Is there a bond in the 9kδ state of CH⁶⁺?

An electron in ℝ³ has H = −½Δ − 6/r_A − 1/r_B in atomic units, with A and B fixed R apart. In ξ = (r_A+r_B)/R and η = (r_B−r_A)/R, the level that becomes 9k in the united atom, 9kδ, has axial angular momentum m = 2, one node in ξ and 5 nodes in η. With its energy E(R), does W = E + 6/R have a well, or dip under its limit at infinite R?

Bounds are rounded outwards (lower ones down, upper ones up), with distances after "good to" rounded up. The percentage and the limit on t come from the printed numbers, and are rounded down.

The levels 4dδ, 5fδ, … differ only in η nodes and never cross. At large R the first 5 go to A's n = 4 to 8, so 9kδ ends at −2/9 on A, with n = 9 and parabolic numbers n₁ = 1, n₂ = 5. There W ≈ −2/9 + 5/R − 9/R² − 18/R³ (uncertified), which repels at long range through the charges 1 and 5 of the fragments.

With E = −2p²/R², 2r_Ar_B(H−E) is the sum of X = −∂(ξ²−1)∂ + 4/(ξ²−1) + p²(ξ²−1) − 7Rξ on ξ > 1 and Y = −∂(1−η²)∂ + 4/(1−η²) + p²(1−η²) − 5Rη on |η| < 1. X's second eigenvalue α and Y's sixth β grow with p and cancel at the level, so 9kδ lies above a trial energy exactly when α + β > 0 there. On Laguerre and Legendre series, X and Y are diagonal plus a sum of squares. Dropping the squares beyond a cut gives exact floors under α and β, and zeroing the coefficients beyond it gives ceilings. At R = 15, cuts at N Laguerre and L Legendre terms give:
N | L | W ≥ | W ≤ | above −2/9?
3 | 7 | −0.095 | 0.171 | yes
3 | 9 | 0.007 | 0.124 | yes
4 | 11 | 0.074 | 0.096 | yes
5 | 13 | 0.090 | 0.092 | yes

By the virial theorem the product RE falls as R grows, with slope −⟨−½Δ⟩. So a floor under E at R keeps W ≥ −2/9 inwards as far as (RE + 6)/(−2/9). From R = 120:
E(120) ≥ −0.232, so RW ≥ 120×(−0.232) + 6 = −21.84, good to 99.
E(99) ≥ −0.234, so RW ≥ 99×(−0.234) + 6 = −17.166, good to 78.
E(78) ≥ −0.237, so RW ≥ 78×(−0.237) + 6 = −12.486, good to 57.
E(57) ≥ −0.243, so RW ≥ 57×(−0.243) + 6 = −7.851, good to 36.
E(36) ≥ −0.257, so RW ≥ 36×(−0.257) + 6 = −3.252, good to 15.
E(15) ≥ −0.309, so RW ≥ 15×(−0.309) + 6 = 1.365, which isn't negative.
These 6 steps (0.1 s) prove W ≥ −2/9 for all R ≤ 120. They exclude neither a well above −2/9 nor one beyond 120. The 5/R alone would allow steps of 5/(2/9) ≈ 22.5; the first is 21, and the shortest but the last 21.

At R = 15, E ≤ −0.3088 lies at least 0.0865 under −2/9, which is at least 21.6% of the repulsion 6/15. Multiplying both charges by t and dividing R by t multiplies E by t² and the repulsion by t³, so 9kδ would dip under its limit for t < 0.216.